A ladder of bounds on the lowest ¹Σ⁺, ³Σ⁺ and ³Π levels of He₂H₂⁴⁺ (line with spacings R, 3R/2 and R, R = 1.5 bohr)

Two electrons move in the continuum around fixed nuclei: He(1), H(1), He(2) and H(2) lie on a line in that order, with spacings R, 3R/2 and R, where R = 1.5. In atomic units Ĥ = h₁ + h₂ + 1/r₁₂, with h = −∇²/2 − 2/r_He(1) − 1/r_H(1) − 2/r_He(2) − 1/r_H(2). Energies omit the nuclear repulsion, 2·2/1.5 + 2/2.25 + 1/3.75 + 4/3.75 + 2/5.25 ≈ 5.270. The point group is C∞v, of whose rotations about the z axis only multiples of 45° are used to sort the states. In each of the sectors ¹Σ⁺ (totally symmetric), ³Σ⁺ and ³Π (transforming like x), the levels are E₀ ≤ E₁ ≤ …, with each multiplet counted once. Enclose E₀.

Bounds are rounded outwards (lower ones and ρ down, upper ones up). Percentage gaps come from the printed numbers.

The simplest bound unites the centres. With the hydrogen-like g_A = −∇²/2 − 6/r_A, h = (1/3)g_He(1) + (1/6)g_H(1) + (1/3)g_He(2) + (1/6)g_H(2), so dropping the repulsion and filling each g's shells gives at least −36 for singlets (1s²) and −22.5 for triplets (1s 2s). The states of h below −0.85 are counted by the eigenvalues above 1 of its Birman–Schwinger kernel. Expanding that in 2024 Sturmians, with a bound on the rest, shows that eigenvalue number 27 is at most 0.986, so there are only 26: 10×σ + 5×π + 2×δ + φ. Gaussian orbitals |i⟩ approximate those, and 5×σ + 3×π more allow for correlation. Bounds on their residuals prove h ≥ Σ eᵢ|i⟩⟨i| − 0.85(1 − P), where P projects on all 37. These are the main ones used below, with their radius about the centre of charge, their mean inverse distance from each kind of centre (which shows where they sit) and their e:

orbital | √⟨r²⟩ | ⟨1/r_He(1)⟩ | ⟨1/r_H(1)⟩ | ⟨1/r_He(2)⟩ | ⟨1/r_H(2)⟩ | e
1σ | 1.65 | 0.29 | 0.46 | 1.96 | 0.68 | −3.660
2σ | 2.31 | 1.85 | 0.80 | 0.33 | 0.21 | −3.465
3σ | 1.76 | 0.74 | 1.09 | 0.53 | 0.38 | −2.494
4σ | 2.85 | 0.30 | 0.42 | 0.76 | 1.13 | −2.051
1π | 2.2 | 0.38 | 0.51 | 0.54 | 0.36 | −1.890
2π | 2.7 | 0.48 | 0.47 | 0.45 | 0.35 | −1.648

¹Σ⁺ has 15·16/2 (σ⊗σ) + 8·9/2 (π⊗π) + 2·3/2 (δ⊗δ) + 1·2/2 (φ⊗φ) = 160 configurations. ³Σ⁺ has 15·14/2 (σ⊗σ) + 8·7/2 (π⊗π) + 2·1/2 (δ⊗δ) = 134 configurations. ³Π has 15·8 (σ⊗π) + 8·2 (π⊗δ) + 2·1 (δ⊗φ) = 138 configurations. Without repulsion a configuration has its bare energy, the sum of its e. A state with an electron outside P is only known to lie above −3.660 − 0.85 = −4.510, a ceiling on every bound from these orbitals. Bazley's projection restores part of the repulsion: by Cauchy–Schwarz, 1/r₁₂ is at least the operator that is (Q r₁₂ Q)⁻¹ on a set Q of configurations and 0 elsewhere, so that replacement lowers every level.

Alone in Q, a configuration is lifted by 1/⟨r₁₂⟩, which is less than its true ⟨1/r₁₂⟩, while the others stay at their bare energies. The lowest few are:

sector | configuration | bare | ⟨r₁₂⟩ | bare + 1/⟨r₁₂⟩ | ⟨1/r₁₂⟩
¹Σ⁺ | (1σ)² | −3.660 − 3.660 = −7.320 | 1.178 | −6.47 | 1.21
¹Σ⁺ | 1σ 2σ | −3.660 − 3.465 = −7.125 | 3.475 | −6.84 | 0.356
¹Σ⁺ | (2σ)² | −3.465 − 3.465 = −6.930 | 1.262 | −6.14 | 1.15
¹Σ⁺ | 1σ 3σ | −3.660 − 2.494 = −6.154 | 2.399 | −5.74 | 0.556
³Σ⁺ | 1σ 2σ | −3.660 − 3.465 = −7.125 | 3.651 | −6.85 | 0.290
³Σ⁺ | 1σ 3σ | −3.660 − 2.494 = −6.154 | 2.551 | −5.76 | 0.460
³Σ⁺ | 2σ 3σ | −3.465 − 2.494 = −5.959 | 2.383 | −5.54 | 0.513
³Σ⁺ | 1σ 4σ | −3.660 − 2.051 = −5.711 | 2.133 | −5.24 | 0.557
³Π | 1σ 1π | −3.660 − 1.890 = −5.550 | 2.531 | −5.15 | 0.476
³Π | 2σ 1π | −3.465 − 1.890 = −5.355 | 3.114 | −5.03 | 0.382
³Π | 1σ 2π | −3.660 − 1.648 = −5.308 | 3.065 | −4.98 | 0.408
³Π | 2σ 2π | −3.465 − 1.648 = −5.113 | 3.024 | −4.78 | 0.435

With Q made of all configurations of the lowest orbitals (35 s in all), each sector's first two levels are bounded as follows:

orbitals | size of Q in ¹Σ⁺ | E₀ ≥ | E₁ ≥ | size of Q in ³Σ⁺ | E₀ ≥ | E₁ ≥ | size of Q in ³Π | E₀ ≥ | E₁ ≥
1 | 1 | −7.125 | −6.930 | 0 | −7.125 | −6.154 | 0 | −5.550 | −5.355
2 | 3 | −6.855 | −6.401 | 1 | −6.852 | −6.154 | 0 | −5.550 | −5.355
3 | 6 | −6.848 | −6.395 | 3 | −6.845 | −5.753 | 0 | −5.550 | −5.355
4 | 10 | −6.847 | −6.373 | 6 | −6.843 | −5.745 | 0 | −5.550 | −5.355
8 | 13 | −6.847 | −6.368 | 7 | −6.843 | −5.745 | 8 | −5.167 | −5.041
11 | 31 | −6.846 | −6.351 | 22 | −6.842 | −5.732 | 14 | −5.166 | −5.040
18 | 47 | −6.845 | −6.348 | 34 | −6.842 | −5.731 | 36 | −5.159 | −5.035
26 | 74 | −6.845 | −6.343 | 56 | −6.841 | −5.730 | 62 | −5.158 | −5.035
32 | 110 | −6.845 | −6.334 | 88 | −6.841 | −5.726 | 100 | −5.156 | −5.032
37 | 160 | −6.844 | −6.293 | 134 | −6.840 | −5.723 | 138 | −5.153 | −5.032

For a normalized ψ of K symmetrized correlated Gaussians, λ = ⟨Ĥ⟩ is an upper bound and r = (Ĥ − λ)ψ is the residual. If λ < ρ ≤ E₁, then (Ĥ − E₀)(Ĥ − ρ) ≥ 0, which gives Temple's E₀ ≥ λ − ‖r‖²/(ρ − λ). Even with half its kinetic energy, h is certified to stay above −6.9. So with T the electrons' kinetic energy and any s > 0, Ĥ + c ≥ (T + s)/2 for c = 13.8 + s/2. Dividing the product by Ĥ + c discounts the residual's short wavelengths, and gives the weighted bound E₀ ≥ λ − μ(ρ + c)/(ρ − λ) for a certified μ ≥ 2⟨r|(T + s)⁻¹|r⟩. Both norms are rounded up far enough to cover the rounding of λ.

¹Σ⁺ has ρ = −6.293, s = 2 and c = 14.8:

K | λ | ‖r‖² | μ | Temple's bound | weighted bound | seconds
4 | −6.717 | 7.81 | 0.200 | −25.2 | −10.730 | 0.08
8 | −6.793 | 6.28 | 0.0740 | −19.4 | −8.053 | 0.2
16 | −6.821 | 3.64 | 0.0207 | −13.72 | −7.155 | 0.4
32 | −6.8297 | 1.73 | 0.00458 | −10.06 | −6.9023 | 0.9
64 | −6.8315 | 0.754 | 0.000741 | −8.24 | −6.8433 | 2.4
128 | −6.83176 | 0.343 | 8.28×10⁻⁵ | −7.469 | −6.83307 | 7.7
256 | −6.831797 | 0.132 | 6.97×10⁻⁶ | −7.077 | −6.831908 | 30

In the last row ρ − λ = 0.538797, so the weighted bound subtracts 6.97×10⁻⁶·8.507/0.538797 ≤ 0.000111.

³Σ⁺ has ρ = −5.723, s = 5 and c = 16.3:

K | λ | ‖r‖² | μ | Temple's bound | weighted bound | seconds
4 | −6.716 | 7.80 | 0.164 | −14.58 | −8.463 | 0.05
8 | −6.792 | 6.27 | 0.0630 | −12.66 | −7.416 | 0.1
16 | −6.820 | 3.45 | 0.0156 | −9.97 | −6.971 | 0.3
32 | −6.8272 | 1.68 | 0.00280 | −8.35 | −6.8541 | 0.7
64 | −6.82838 | 0.668 | 0.000365 | −7.433 | −6.83188 | 2.7
128 | −6.828535 | 0.261 | 4.17×10⁻⁵ | −7.065 | −6.828934 | 7.7
256 | −6.8285507 | 0.123 | 4.17×10⁻⁶ | −6.940 | −6.8285906 | 26

In the last row ρ − λ = 1.1055507, so the weighted bound subtracts 4.17×10⁻⁶·10.577/1.1055507 ≤ 0.0000399.

³Π has ρ = −5.032, s = 5 and c = 16.3 (its Gaussians also reach ³Φ, which Bazley's bound puts above −4.510):

K | λ | ‖r‖² | μ | Temple's bound | weighted bound | seconds
4 | −5.075 | 3.31 | 0.0567 | −82.1 | −19.934 | 0.09
8 | −5.113 | 2.61 | 0.0312 | −37.4 | −9.454 | 0.2
16 | −5.133 | 1.58 | 0.0112 | −20.8 | −6.383 | 0.6
32 | −5.140 | 1.05 | 0.00394 | −14.87 | −5.552 | 1.5
64 | −5.1426 | 0.547 | 0.000821 | −10.09 | −5.2263 | 3.5
128 | −5.1430 | 0.227 | 0.000174 | −7.19 | −5.1607 | 12
256 | −5.14310 | 0.0965 | 3.75×10⁻⁵ | −6.012 | −5.14691 | 55

In the last row ρ − λ = 0.11110, so the weighted bound subtracts 3.75×10⁻⁵·11.268/0.11110 ≤ 0.00381.

Here are the lower bounds together. In brackets is each one's gap to the best upper bound, relative to the ionization energy (the ion's ground energy, from a separate trial function, less this level's upper bound: −3.656 + 6.831 = 3.175 for ¹Σ⁺, −3.656 + 6.828 = 3.172 for ³Σ⁺, −3.656 + 5.143 = 1.487 for ³Π).

method | ¹Σ⁺ | ³Σ⁺ | ³Π
united centres | −36 (919%) | −22.5 (494%) | −22.5 (1167%)
bare | −7.320 (15%) | −7.125 (9.3%) | −5.550 (27%)
Bazley, one configuration | −7.125 (9.2%) | −6.852 (0.74%) | −5.355 (14%)
Bazley, 37 orbitals | −6.844 (0.38%) | −6.840 (0.36%) | −5.153 (0.67%)
Temple | −7.077 (7.7%) | −6.940 (3.5%) | −6.012 (58%)
weighted | −6.831908 (0.0035%) | −6.8285906 (0.0013%) | −5.14691 (0.26%)
E₀ ∈ | [−6.831908, −6.831797] | [−6.8285906, −6.8285507] | [−5.14691, −5.14310]

³Σ⁺ − ¹Σ⁺ is in [0.0032064, 0.0033573], and the first row whose bound on ³Σ⁺ proves that order is "weighted". ³Π − ¹Σ⁺ is in [1.684887, 1.688808], and the first row whose bound on ³Π proves that order is "bare". Adding at least 5.269 for the centres puts ¹Σ⁺ above −1.563, at least 2.437 above separated ground-state He⁺ + He⁺ + H⁺ + H⁺ (−2 − 2 = −4). Adding at least 5.269 for the centres puts ³Σ⁺ above −1.560, at least 2.440 above separated ground-state He⁺ + He⁺ + H⁺ + H⁺. The lowest triplet is ³Σ⁺, as the same methods give ³Π ≥ −5.14691, ³Δ ≥ −4.600 and at least −4.510 in every other sector. The last trial functions have these means, which are not bounds (Σ runs over the electrons, and equivalent centres are averaged):

state | kinetic energy | r₁₂ | 1/r₁₂ | Σ1/r_He(1) | Σ1/r_H(1) | Σ1/r_He(2) | Σ1/r_H(2)
¹Σ⁺ | 3.887 | 3.71 | 0.286 | 2.163 | 1.230 | 2.272 | 0.905
³Σ⁺ | 3.919 | 3.73 | 0.282 | 2.176 | 1.223 | 2.274 | 0.905
³Π | 2.693 | 3.34 | 0.342 | 0.824 | 1.016 | 2.286 | 0.942